Is there a gap in a qubit chain with the move 011 ↔ 101 ↔ 110?

Each site of an infinite chain has the states |0⟩, |1⟩, and H = Σhᵢ, where hᵢ acts on 3 consecutive sites as P₁ + P₂, with orthogonal projectors on
P₁: |011⟩ − 2|101⟩ − |110⟩
P₂: the span of |001⟩, |010⟩, |111⟩
Bound Δ, the infimum of the positive spectrum over all finite defects and domain walls between zero-energy states.

All bounds are rounded outwards (lower ones down, upper ones up). The percentage width comes from the printed bounds, as does the percentage after “at least”, which is rounded down.

The moves conserve the count N(1). Up to period 3, the repeating pattern on which no term acts is 0.

Upper bounds. H maps a finite defect in such patterns only to other shapes and positions of it, and any positive level among these is at least Δ (z is the Bloch phase per step, tried at ±1). A search of hundreds of defects for low levels gave these examples:
- …000 1 000… cannot move. On it H = 2.
- …000 11 000… and …000 101 000… form a closed class, which travels in steps of 1. On it 6H = [[8−z−z⁻¹,−2+2z⁻¹], [−2+2z,22]]. At z = 1 the lowest level is 1.

On 4 sites, h₁+h₂ splits the strings on which it acts into connected classes:
0001 (and 2 more with this spectrum): 1
0010 (and 1 more with this spectrum): 2
0011 0101 0110 1010 1100: [[7,−2,−1,0,0], [−2,10,2,0,0], [−1,2,2,−2,−1], [0,0,−2,10,2], [0,0,−1,2,1]]/6, characteristic polynomial (x − 1)(36x⁴ − 144x³ + 161x² − 34x + 1), eigenvalues 0.0350, 0.228, 1, 1.77, …
0111 1011 1101 1110: [[7,−2,−1,0], [−2,5,0,−1], [−1,0,5,2], [0,−1,2,7]]/6, characteristic polynomial (6x² − 12x + 5)², eigenvalues (6 − √6)/6 (×2), (6 + √6)/6 (×2)

On 5 sites, h₁+h₂+h₃ has these classes:
00001 (and 2 more with this spectrum): 1
00010 (and 3 more with this spectrum): 2
00011 00101 00110 01010 01100 10100 11000: [[7,−2,−1,0,0,0,0], [−2,16,2,0,0,0,0], [−1,2,8,−2,−1,0,0], [0,0,−2,16,2,0,0], [0,0,−1,2,2,−2,−1], [0,0,0,0,−2,10,2], [0,0,0,0,−1,2,1]]/6, characteristic polynomial 54x⁷ − 540x⁶ + 2112x⁵ − 4083x⁴ + 4046x³ − 1895x² + 315x − 10, eigenvalues 0.0410, 0.245, 1.04, 1.24, …
the 10 strings connected to 00111: eigenvalues 0.550, 0.839, 1, 1.05, …
01111 10111 11011 11101 11110: [[13,−2,−1,0,0], [−2,11,0,−1,0], [−1,0,6,0,−1], [0,−1,0,11,2], [0,0,−1,2,13]]/6, characteristic polynomial (2x − 3)(3x − 7)(18x³ − 93x² + 150x − 74), eigenvalues 0.950, 3/2, 1.77, 7/3, …
11111: 3

A short certificate, checked exactly, is M = 0.24{h₁,h₂} + 0.76{h₂,h₃} + {h₁,h₃} + ΣᵢΣ_P aᵢ(P) Pᵢ ≥ 0, where h = ΣP:
projector | a₁, a₂, a₃ | 1 − Σa
P₁ | 0.15, 0.41, 0.11 | 0.33
P₂ | 0.12, 0.4, 0.15 | 0.33
The anticommutators have total weight 1 at each distance up to 2, as in H², and farther terms commute and have products ≥ 0. So the translates of M add up to at most H² − 0.33H, and Δ ≥ 0.33.

Lower bounds. Let εₘ be the least nonzero level of m consecutive terms with open ends. Terms more than 2 apart commute, so their products are ≥ 0, and ‖h‖ ≤ 1. Squaring the block and adding its translates, as Knabe did, then gives Δ ≥ (mεₘ − 2²)/(m − 2), which no length below makes positive. More flexibly, a semidefinite program makes Σᵢⱼhᵢhⱼ/(m − |i − j|) − γΣhᵢ/m + Y⊗1 − 1⊗Y ≥ 0 on the block, where Y acts on the excited states of m − 1 terms, within each class of strings that they connect. Over all translates Y cancels and only distant products are missing, so H² ≥ γH and Δ ≥ γ.
m | largest matrix | εₘ ≥ | in the class of | unknowns in Y | γ | seconds
3 | 10 | 0.0410 | 00011 | 30 | 0.895 | 0.06
4 | 20 | 0.0410 | 000011 | 106 | 0.999999 | 0.1
5 | 35 | 0.0410 | 0000011 | – | not run | 0.01
6 | 70 | 0.0410 | 00000011 | – | not run | 0.02
7 | 126 | 0.0410 | 000000011 | – | not run | 0.05
8 | 252 | 0.0410 | 0000000011 | – | not run | 0.1

What mattered at m = 4. Each version of that inequality is limited by a worst block state (uncertified), whose products at distance 0, 1, … add up to about the best γ, in units of its energy. With Y = 0 it has 40, 56, 4, ≈0% of its energy on successive terms, whereas Y forces equal shares.
version | % of its energy in the leading parts of h | products by distance | γ
Y = 0 | P₁: 62, P₂: 38 | 1.000, −1.349, 0.150, 0.001 | none
no products beyond distance 2 | P₁: 90, P₂: 10 | 1.000, −0.046, −0.054 | 0.900
full | P₂: 100 | 1.000, ≈0, ≈0, ≈0 | 0.999999

So 0.999999 ≤ Δ ≤ 1, a width of under 0.001% of the upper bound. The level ε₈ ≤ 0.0411, with 33, 59, 8, <1, ≈0, ≈0, ≈0, ≈0% of its energy on successive terms, lies at least 95% below Δ: the ends put it inside the bulk gap.